Closed-form bounds for a C₂₄H₁₆ hydrocarbon with five hexagons in the Hubbard model

The molecule is C₂₄H₁₆, with the SMILES C=C1C=CC2=CC=C3C(=CC4=CC=CC=C4)C=CC4=CC=C1C2=C43. Its 24 carbons, numbered in that order, have one π orbital each, and the 28 bonds are 1–2–…–16, 17–18–…–24, 2–22, 5–23, 8–24, 9–17, 11–16 and 19–24. The Hamiltonian is H = −t Σ hᵢⱼ + U Σ nᵢ↑nᵢ↓, where hᵢⱼ = Σσ (c†ᵢσ cⱼσ + h.c.) hops along a bond. Here t = 1 and U = 2, so energies are in units of t.

We bracket E₀, the lowest energy of this finite lattice model with 24 π electrons, from the bond graph and its spectrum. Working figures are rounded, while bounds come from interval arithmetic.

Bounds are rounded outwards (lower ones down, upper ones up), and working figures to the nearest. Gaps and percentages come from the printed bounds, and a percentage after “at least” is rounded down.

The graph is bipartite, with the 12 atoms 1, 3, 5, 7, 9, 11, 13, 15, 18, 20, 22 and 24 on one sublattice and 12 on the other, so by Lieb's theorem the ground state has spin 0. Its adjacency matrix A has no zero eigenvalues, and the eigenvalues are ±x, where y = x² solves y¹² − 28y¹¹ + 337y¹⁰ − … + 36 = 0. So x = 2.5672, 2.2097, 2.0360, 1.8228, 1.5987, 1.2953, 1.2198, 1 (twice), 0.9297, 0.6630 and 0.1831. Dropping the repulsion gives E₀ ≥ −2Σx ≥ −33.051.

At half filling the repulsion equals Σ(nᵢ − 1)². Shared equally among each atom's bonds, it leaves 28 dimers, whose lowest states are singlets at w/2 − √(w²/4 + 4), with w the mean of 2/degree over the two ends.

degrees | bonds | w | energy ≥
1 and 3 | 1 | 4/3 | −1.4416
2 and 2 | 8 | 1 | −1.5616
2 and 3 | 12 | 5/6 | −1.6263
3 and 3 | 7 | 2/3 | −1.6943

These add up to −45.3101, worse than dropping the repulsion. Give each atom all of its repulsion and half of each hop. Its d neighbours act as one orbital with hopping √d/2, so that star's lowest energy is 0.5 − √(0.25 + d). With one of degree 1, 14 of degree 2 and nine of degree 3, E₀ ≥ −0.6181 − 14×1.0000 − 9×1.3028 = −26.3433.

Langer and Mattis's bound splits H − 12 by spin, into two copies of Tσ + 0.5Σsᵢ(nᵢσ − ½), where Tσ is one spin's hopping and sᵢ = 2nᵢ,−σ − 1 = ±1 is conserved. With s the diagonal matrix of those signs, each is at least −½tr√(A² + 0.25 − 0.5(As + sA)). Changing sign on one sublattice reverses only the last term, so by concavity it can be dropped:
E₀ ≥ 12 − tr√(A² + 0.25) ≈ 12 − 2(2.6154 + 2.2656 + 2.0965 + 1.8901 + 1.6751 + 1.3885 + 1.3183 + 2×1.1180 + 1.0556 + 0.8304 + 0.5325) = −23.8080, and the certified bound is E₀ ≥ −23.808.

For upper bounds, let the two spins fill the negative levels of −A with opposite staggered potentials ±Δ. At Δ = 0.2, with ω = √(x² + Δ²), each eigenvalue ±x contributes −x²/ω to the hopping energy and Δ/ω to the total staggered moment.

x | eigenvalues | ω | x²/ω | Δ/ω
2.5672 | 2 | 2.5750 | 2.5594 | 0.0777
2.2097 | 2 | 2.2187 | 2.2007 | 0.0901
2.0360 | 2 | 2.0458 | 2.0262 | 0.0978
1.8228 | 2 | 1.8337 | 1.8120 | 0.1091
1.5987 | 2 | 1.6112 | 1.5863 | 0.1241
1.2953 | 2 | 1.3106 | 1.2802 | 0.1526
1.2198 | 2 | 1.2361 | 1.2037 | 0.1618
1.0000 | 4 | 1.0198 | 0.9806 | 0.1961
0.9297 | 2 | 0.9510 | 0.9089 | 0.2103
0.6630 | 2 | 0.6925 | 0.6348 | 0.2888
0.1831 | 2 | 0.2712 | 0.1236 | 0.7375

The hopping energy is −32.5940, and the moment per atom is m = 0.20350. Each atom's double occupancy is (1 − mᵢ²)/4, and uneven moments only lower the total, so this spin-density wave's repulsion is at most 12(1 − m²) ≈ 11.5031, and E₀ ≤ −21.090. A self-consistent unrestricted determinant reaches −21.183, with |n↑ − n↓| = 0.66 (1), 0.47 (10), 0.27 (3), 0.26 (4), 0.24 (17, 18), 0.23 (2), 0.22 (6, 20, 21), 0.21 (7), 0.20 (12, 16), 0.19 (9, 22), 0.18 (14), 0.17 (5, 8), 0.16 (19), 0.13 (11, 13, 15), 0.12 (23) and 0.11 (24) on the atoms in brackets.

The free determinant Φ can also be mixed with Σ(nᵢ↑ − ½)(nᵢ↓ − ½)Φ. Φ's bond orders pᵢⱼ = (sign A)ᵢⱼ run from 0.417 on 2–22 to 0.790 on 3–4. Before rounding, they have Σp⁴ = 4.1002 over all pairs and Σp³ = 6.2564 over bonds. By Wick's theorem the new state has norm² v = (24 + 2×4.1002)/16 = 2.0125, and lies (33.0506 + 2×6.2564)/(4v) = 5.6600 above Φ. This two-state mixture has about −21.0506 + 2.8300 − √(2.8300² + 4v), and gives E₀ ≤ −22.227.

With the two-state mixture, −23.808 ≤ E₀ ≤ −22.227, a gap of 7.1% of that state's binding energy from separate atoms. A matrix-product state of bond dimension 200 reaches −22.619, so at least 24% of that gap is on the upper side. The ground state is also a trial state at any other U′, with energy E₀ + (U′ − 2)D, where D = Σ⟨nᵢ↑nᵢ↓⟩. Langer and Mattis's bound is −30.263 at U′ = 0.5 and −18.076 at U′ = 4, so (−18.076 + 22.619)/2 ≤ D ≤ (−22.619 + 30.263)/1.5. The mean double occupancy D/24 therefore lies between 0.094 and 0.213.